Bazley's bounds for two charged anyons with statistics parameter 3/4 in a trap

Two anyons in a plane gain the phase exp(iπα), α = 3/4, on exchange, and their wavefunction vanishes at contact. They have H = ½(p₁² + p₂² + r₁² + r₂²) + V in oscillator units, with V = 8/r at distance r. E is the lowest level with relative angular momentum α and an unexcited centre of mass.

Bounds are rounded outwards (lower ones down, upper ones up). Gaps and other percentages come from the printed numbers.

Write the state as f(r) times the free r^(3/4) exp(−r²/4). On f, H = 11/4 + K + V, and means ⟨…⟩ have the weight r^(5/2) exp(−r²/2). Here Krᵏ = k rᵏ − k(k + 3/2) rᵏ⁻², so Kr² = −7 + 2r². ⟨Krᵏ⟩ = 0 and ⟨r⟩ = μ = √2 Γ(9/4)/Γ(7/4) ≈ 1.743416 give ⟨r⁻¹⟩ = (2/5)μ, ⟨r²⟩ = 7/2, ⟨r³⟩ = (9/2)μ, ⟨r⁴⟩ = 77/4 and ⟨r⁵⟩ = (117/4)μ.

K has eigenfunctions f₀ = 1 and f₁ = 1 − (2/7)r², at 0 and 2, and ⟨f₁²⟩ = ⟨1 − (4/7)r² + (4/49)r⁴⟩ = 1 − 2 + 11/7 = 4/7. If P projects on the first n, Schwarz's inequality gives Bazley's V ≥ P(PV⁻¹P)⁻¹P. K plus this smaller operator is an n × n matrix with all other levels untouched, so its levels are lower bounds. V⁻¹ = r/8 needs
⟨f₀|r|f₀⟩ = ⟨r⟩ = μ
⟨f₀|r|f₁⟩ = ⟨r − (2/7)r³⟩ = μ − (9/7)μ = −(2/7)μ
⟨f₁|r|f₁⟩ = ⟨r − (4/7)r³ + (4/49)r⁵⟩ = μ − (18/7)μ + (117/49)μ = (40/49)μ.
Normalized, V⁻¹ ≈ [[0.2179, −0.08237], [−0.08237, 0.3113]], which is inverted before rounding.
n = 1 gives the level 8/(μ) ≈ 4.589, but f₁ stays at 2, so only E − 11/4 ≥ 2.
For n = 2, inverting and adding K gives [[5.0985, 1.3489], [1.3489, 5.5690]], with lowest eigenvalue 5.33375 − √(0.23525² + 1.3489²) ≈ 3.964 < 4, so E − 11/4 ≥ 3.964.

From above, ⟨1/r − (2/7)r⟩ = (2/5)μ − (2/7)μ = (4/35)μ and ⟨1/r − (4/7)r + (4/49)r³⟩ = (2/5)μ − (4/7)μ + (18/49)μ = (48/245)μ give the Ritz matrix [[5.5789, 2.1086], [2.1086, 6.7819]], with lowest eigenvalue 6.1804 − √(0.6015² + 2.1086²) ≈ 3.988. Here are the bounds on E − 11/4, with gaps relative to V's shift of this level, about 3.96.
n | lower | upper | gap
1 | 2.000 | 5.579 | 90%
2 | 3.964 | 3.988 | 0.61%
4 | 3.96478 | 3.96494 | 0.0040%
8 | 3.96479 | 3.96491 | 0.0030%
16 | 3.964821 | 3.964873 | 0.0013%
32 | 3.964840 | 3.964861 | 0.00053%
The last step divides the gap by 0.0013/0.00053 ≈ 2.5 ≈ 2^1.3, and 75% of the rest is the lower bound's, measured from the middle of the final enclosure. Even functions miss the cusp f′(0)/f(0) = 16/5. Inner projections and Rayleigh–Ritz on 6 powers of r, odd ones included (20 ms), give 3.96485573643 ≤ E − 11/4 ≤ 3.96485573645. Altogether 6.71485573643 ≤ E ≤ 6.71485573645.